Bounds from closed walks for the Hubbard model on a chain with four-rings and three sites per cell at n = 1

Spin-½ electrons move on an infinite one-dimensional lattice with sites A, B and C in each cell. Each cell's bonds, with the far end's cell offset in brackets, are of three types:
  α: A–C, B–C(1), with t = 1
  β: A–A(1), B–B(1), with t = 1
  γ: A–B, with t = 0.5
Coordination numbers are 4 for A and B, and 2 for C.

  H = −Σ_bonds t T_ij + Σ_sites U d_i,

with T_ij = Σ_σ (c†_iσ c_jσ + h.c.), n_i = n_i↑ + n_i↓ and d_i = n_i↑ n_i↓. Here U = 4. There is n = 1 electron per site, and e is the ground-state energy per site. What do closed walks prove about e and ⟨d⟩?

Bounds are rounded outwards (lower ones down, upper ones up). Gaps come from the printed bounds, as does the percentage after “at least”, which is rounded down.

The Langer–Mattis bound. The lattice is bipartite, so averaging over particle–hole conjugation makes every ⟨n_iσ⟩ = ½. Then b_iσ = (2n_i,−σ − 1)c_iσ has {b, b†} = 1 and ⟨{c, b†}⟩ = 0, so c and b obey Pauli's principle as two orbitals would. Since d = (c†b + b†c)/4 + n_σ/2, H is quadratic in them apart from U/4 per site, and a level ε of the hopping matrix gives the block [[ε, 0.5], [0.5, 0]] for each spin. Filling the negative levels gives
  e ≥ 1 − avg √(ε² + 1),
where avg is the mean over that matrix's spectrum. The Fermi sea in a staggered magnetic field ±Δ has ⟨d_i⟩ = ¼ − m_i², m_i being its staggered shift of ⟨n_i↑⟩. With |U|m² ≥ 2Δm − Δ²/|U|,
  e ≤ 1 + Δ²/4 − avg √(ε² + Δ²).

At wave number k the levels solve ε³ + (4 cos k)ε² − (0.25 − 2 cos 2k)ε − 3 cos k = 0. Let w count the walks of j steps to each site, weighted by the product of their t. Then Σw², averaged over the start, is M_2j = avg ε^2j.
  From A (and likewise B), by j:
    1: 1 on A(−1), C, A(1); 0.5 on B. Σw² = 3.25.
    2: 3.25 on A; 2 on B(−1); 1.5 on C(1); 1 on A(−2), C(−1), B(1), A(2). Σw² = 20.8125.
    3: 6.25 on A(−1), A(1); 6.125 on B; 5.25 on C; 3.5 on B(−2); 2 on C(2); 1.5 on B(2); 1 on A(−3), C(−2), A(3). Σw² ≈ 164.70.
    4: 20.8125 on A; 18 on B(−1); 12.75 on B(1); 12.375 on C(1); 10 on A(−2), A(2); 9.75 on C(−1); 5 on B(−3); 2.5 on C(3); 2 on B(3); 1 on A(−4), C(−3), A(4). Σw² ≈ 1406.2.
  From C, by j:
    1: 1 on B(−1), A. Σw² = 2.
    2: 2 on C; 1.5 on A(−1), B; 1 on B(−2), A(1). Σw² = 10.5.
    3: 5.25 on B(−1), A; 2.5 on C(−1), C(1); 2 on A(−2), B(1); 1 on B(−3), A(2). Σw² = 77.625.
    4: 12.375 on A(−1), B; 10.5 on C; 9.75 on B(−2), A(1); 3 on C(−2), C(2); 2.5 on A(−3), B(2); 1 on B(−4), A(3). Σw² = 639.15625.
    5: 38.8125 on B(−1), A; 22.75 on A(−2), B(1); 22.125 on C(−1), C(1); 15 on B(−3), A(2); 3.5 on C(−3), C(3); 3 on A(−4), B(3); 1 on B(−5), A(4). Σw² ≈ 5521.5.
Carried on to j = 6, this gives M_2 = (2 × 3.25 + 2)/3 = 17/6, M_4 = (2 × 20.8125 + 10.5)/3 = 17.375, M_6 = 13025/96, M_8 ≈ 1150.5, M_10 ≈ 10126 and M_12 ≈ 91048. Numbers marked ≈ are rounded from exact fractions, which the later steps use.

In x = ε², the square root has negative even derivatives and positive odd ones. So Gauss's quadrature overestimates its mean, and Radau's, with an extra node at x = 0, underestimates it.
  One Gauss node, at M_2: e ≥ 1 − √(17/6 + 1) ≥ −0.9579.
  One Radau node, at M_4/M_2 = 417/68 with weight M_2²/M_4 = 578/1251, and Δ = 1.6: 1 + 0.64 − (673/1251) × 1.6 − (578/1251)√(417/68 + 2.56) gives e ≤ −0.5829.
More nodes are zeros of the orthogonal polynomials P_(j+1) = εP_j − a_j P_(j−1), with a_j = 17/6, 673/204, 35652/11441, ≈1.6856, ≈2.9909, ≈2.2650. An equation with ≈ has rounded coefficients, and the nodes solve the exact one. Each sum is of weight × square root, and its bound is certified from unrounded values.
  Gauss, to M_6: 2692x² − 24897x + 23768 = 0 at 1.08101 and 8.16751; 0.75272 × 1.44257 + 0.24728 × 3.02779 ≈ 1.83456, so e ≥ −0.8346.
  Radau, to M_8, Δ = 1.48: 23768x² − 259882x + 455533 = 0 at 2.19247 and 8.74164; 0.29014 × 1.48000 + 0.51487 × 2.09353 + 0.19499 × 3.30636 ≈ 2.15201, so e ≤ −0.6044.
  Gauss, to M_10: x³ − 13.925x² + 46.827x − 26.407 ≈ 0 at 0.70376, 4.12510 and 9.09614; 0.60730 × 1.30528 + 0.23459 × 2.26387 + 0.15811 × 3.17744 ≈ 1.82616, so e ≥ −0.8262.
  Radau, to M_12, Δ = 1.47: x³ − 16.19x² + 71.593x − 69.819 ≈ 0 at 1.35641, 5.53631 and 9.29734; 0.18040 × 1.47000 + 0.52824 × 1.87545 + 0.15742 × 2.77438 + 0.13394 × 3.38500 ≈ 2.14601, so e ≤ −0.6057.
Walks of 16 steps give −0.8248 ≤ e ≤ −0.6059, and of 24 steps give −0.8246 ≤ e ≤ −0.6059, and of 32 steps give −0.8245 ≤ e ≤ −0.6059, in <0.1 s. By Radau's rule the lower formula is at most −0.8244.

Anderson's bound instead spreads one cell of H − μN over equivalent terms of an operator h on the sites A0 B0 A1 B1 C1 A2, numbered from 1, and takes its lowest level over all particle numbers. Sites are named by position, so B1 is site B of cell 1. The best weights, at μ = 2, round to
  h = −0.62 T_25 − 1.38 T_35 − 0.96 T_13 − 0.23 T_24 − 0.81 T_36 − 0.21 T_12 − 0.29 T_34 − 0.05 d_1 + d_2 + 6.67 d_3 − 0.05 d_4 + 0.43 d_6 + 4 d_5 + 0.03 n_1 − 0.5 n_2 − 3.34 n_3 + 0.03 n_4 − 0.22 n_6 − 2 n_5.
With 0, 1, 2, … electrons the lowest levels are about 0.00, −4.51, −7.26, −7.92, −8.41, −8.463, −8.459, −8.455, −8.39, −7.91, −7.25, −4.51, 0.00. The proved minimum gives e ≥ [−8.4631 + 2 × 3]/3 ≥ −0.8211. A separate certificate, not shown, has less rounded coefficients, and its own minimum over all particle numbers gives −0.8197.
Below, U varies, and the best bounds' gap is relative to |upper bound|.
U | Langer–Mattis | cluster | upper bound | gap
1 | −1.2264 | −1.3145 | −1.1881 | 3.2%
2 | −1.0596 | −1.1195 | −0.9438 | 12%
4 | −0.8245 | −0.8197 | −0.6059 | 35%
8 | −0.5580 | −0.4910 | −0.3376 | 45%
16 | −0.3266 | −0.2514 | −0.1748 | 44%
The cluster is better at U = 4, 8 and 16. At large U the two formulas tend to −(17/3)/|U| and −(17/6)/|U|.

At U = 4, a matrix-product state of bond dimension 100 improves the upper bound to −0.6969, so at least 41% of the gap between the two 32-step bounds lies on the upper side. Thus −0.8197 ≤ e ≤ −0.6969. The lower bound comes from the separate certificate for the cluster. Since e is concave in U with slope ⟨d⟩, the chord to U = 8 gives ⟨d⟩ ≥ (−0.4910 + 0.6969)/4 ≥ 0.051, and that to U = 1 gives ⟨d⟩ ≤ (−0.6969 + 1.2264)/3 ≤ 0.177. Uncertified, the lower formula's slope is 0.094, and the best trial state has 0.116.